Testing the harmonic approximation for a well between two plateaus

(a) A particle on the line has H = −d²/dx² + V with V = 4 tanh⁴x + 2 tanh³x (ħ²/2m = 1). E₀ is its lowest energy. Let C be the estimate of E₀ from the harmonic approximation at the minimum of V. Prove or refute the claim E₀ ≥ C.
(b) As in (a), with V = 8 tanh⁴x + 2 tanh³x.
(c) As in (a), with V = 36 tanh⁴x + 2 tanh³x.

Bounds are rounded outwards (lower ones down, upper ones up), and in the proof C is rounded towards E₀. Gaps and percentages come from the rounded numbers as printed.

(a) Put t = tanh x ∈ (−1, 1), so that t′ = 1 − t² and V = 4t⁴ + 2t³, which tends to 2 on the left and 6 on the right.

V has its least value −27/1024 at t = −3/8, where its second derivative in x is 27225/16384. So C = −27/1024 + √(27225/32768) > 0.8851.

Take ψ = (1 + 3t/16 + t²/4)φ with φ = e^(−x/2) (sech x)^(3/2), so that ψ′/φ = −7t³/8 − 19t²/32 − 35t/32 − 5/16. Averaging over the normalized φ², (n + 3)⟨tⁿ⁺¹⟩ = n⟨tⁿ⁻¹⟩ − ⟨tⁿ⟩, so ⟨t⟩ = −1/3, ⟨t²⟩ = 1/3, ⟨t³⟩ = −1/5, ⟨t⁴⟩ = 1/5, ⟨t⁵⟩ = −1/7, ⟨t⁶⟩ = 1/7, ⟨t⁷⟩ = −1/9 and ⟨t⁸⟩ = 1/9. Then
  norm = ⟨t⁴/16 + 3t³/32 + 137t²/256 + 3t/8 + 1⟩ = 1/80 − 3/160 + 137/768 − 1/8 + 1 = 4021/3840
  kinetic = ⟨49t⁶/64 + 133t⁵/128 + 2321t⁴/1024 + 945t³/512 + 1605t²/1024 + 175t/256 + 25/256⟩ = 7/64 − 19/128 + 2321/5120 − 189/512 + 535/1024 − 175/768 + 25/256 = 3359/7680
  potential = ⟨t⁸/4 + t⁷/2 + 149t⁶/64 + 329t⁵/128 + 19t⁴/4 + 2t³⟩ = 1/36 − 1/18 + 149/448 − 47/128 + 19/20 − 2/5 = 19661/40320
and E₀ ≤ (3359/7680 + 19661/40320)/(4021/3840) < 0.8834. That is less than C, so the claim is false.

A valid lower bound. For real W(x), integrating ‖ψ′ + Wψ‖² by parts gives H = A†A + U, with A = d/dx + W and U = V + W′ − W². As A†A ≥ 0, E₀ ≥ inf U, and a number lies under U if the difference can be written with no negative term. With W = kt³ + bt + a, U = −k²t⁶ + (−2bk − 3k + 4)t⁴ + (2 − 2ak)t³ + (−b² − b + 3k)t² − 2abt + b − a², and inf U is largest near a = 0.231, b = 0.885 and k = 0.447. For W = t³/2 + 4t/5 + 1/5,
  W′ = −3t⁴/2 + 7t²/10 + 4/5 and W² = t⁶/4 + 4t⁴/5 + t³/5 + 16t²/25 + 8t/25 + 1/25
  U = −t⁶/4 + 17t⁴/10 + 9t³/5 + 3t²/50 − 8t/25 + 19/25
  U − 11/16 = (t − 1/5)²[(t + 4/5)²[(t + 1)(11/20 − t/4) + 7/11] + (9/55)(t + 7/6)²] + (1661/50000 − 163t/6250) ≥ 0
so E₀ ≥ 11/16 = 0.6875.

So 0.6875 ≤ E₀ ≤ 0.8834, a gap of 22% of the zero-point energy (0.909). Numerically (uncertified) E₀ ≈ 0.88216. On the same scale the lower bound misses it by 21%, and the upper by 0.14%. C ≈ 0.88514 lies above the numerical E₀ by 0.33% of that scale.

(b) Put t = tanh x ∈ (−1, 1), so that t′ = 1 − t² and V = 8t⁴ + 2t³, which tends to 6 on the left and 10 on the right.

V has its least value −27/8192 at t = −3/16, where its second derivative in x is 549081/524288. So C = −27/8192 + (741/1024) = 5901/8192 < 0.721.

With W = at, U = 8t⁴ + 2t³ − (a² + a)t² + a, and inf U is largest near a = 1.28. For W = 5t/4,
  W′ = 5/4 − 5t²/4 and W² = 25t²/16
  U = 8t⁴ + 2t³ − 45t²/16 + 5/4
  U − 31/40 = 8t⁴ + 2t³ − 45t²/16 + 19/40 = 8(t² + t/8 − 1/5)² + (21/80)(t + 16/21)² + 11/4200 ≥ 0
so E₀ ≥ 31/40 = 0.775. That exceeds C, so the claim is true here.

Upper bound. The mean energy of any trial state is at least E₀. Take ψ = φ = e^(−x/4) sech²x, so that ψ′/φ = −2t − 1/4. Averaging over the normalized φ², (n + 4)⟨tⁿ⁺¹⟩ = n⟨tⁿ⁻¹⟩ − (1/2)⟨tⁿ⟩, so ⟨t⟩ = −1/8, ⟨t²⟩ = 17/80, ⟨t³⟩ = −19/320 and ⟨t⁴⟩ = 61/640. Then
  kinetic = ⟨4t² + t + 1/16⟩ = 17/20 − 1/8 + 1/16 = 63/80
  potential = ⟨8t⁴ + 2t³⟩ = 61/80 − 19/160 = 103/160
and E₀ ≤ 63/80 + 103/160 = 229/160 < 1.432.

So 0.775 ≤ E₀ ≤ 1.432, a gap of 46% of the zero-point energy (1.42). Numerically (uncertified) E₀ ≈ 1.4169. On the same scale the lower bound misses it by 45%, and the upper by 1.1%. C ≈ 0.7203 lies below the numerical E₀ by 49% of that scale.

(c) Put t = tanh x ∈ (−1, 1), so that t′ = 1 − t² and V = 36t⁴ + 2t³, which tends to 34 on the left and 38 on the right.

V has its least value −1/27648 at t = −1/24, where its second derivative in x is 330625/1327104. So C = −1/27648 + √(330625/2654208) < 0.36.

With W = at, U = 36t⁴ + 2t³ − (a² + a)t² + a, and inf U is largest near a = 2.71. For W = 3t,
  W′ = 3 − 3t² and W² = 9t²
  U = 36t⁴ + 2t³ − 12t² + 3
  U − 3/2 = 36t⁴ + 2t³ − 12t² + 3/2 = 36(t² + t/36 − 1/6)² + (t + 1)(13/36 − t/36) + 5/36 ≥ 0
so E₀ ≥ 3/2 = 1.5. That exceeds C, so the claim is true here.

Upper bound. Take ψ = φ = sech⁴x, so that ψ′/φ = −4t. Averaging over the normalized φ², (n + 8)⟨tⁿ⁺¹⟩ = n⟨tⁿ⁻¹⟩, so ⟨t²⟩ = 1/9, ⟨t³⟩ = 0 and ⟨t⁴⟩ = 1/33. Then
  kinetic = ⟨16t²⟩ = 16/9
  potential = ⟨36t⁴ + 2t³⟩ = 12/11
and E₀ ≤ 16/9 + 12/11 = 284/99 < 2.87.

So 1.50 ≤ E₀ ≤ 2.87, a gap of 49% of the zero-point energy (2.82). Numerically (uncertified) E₀ ≈ 2.822. On the same scale the lower bound misses it by 47%, and the upper by 1.7%. C ≈ 0.353 lies below the numerical E₀ by 88% of that scale.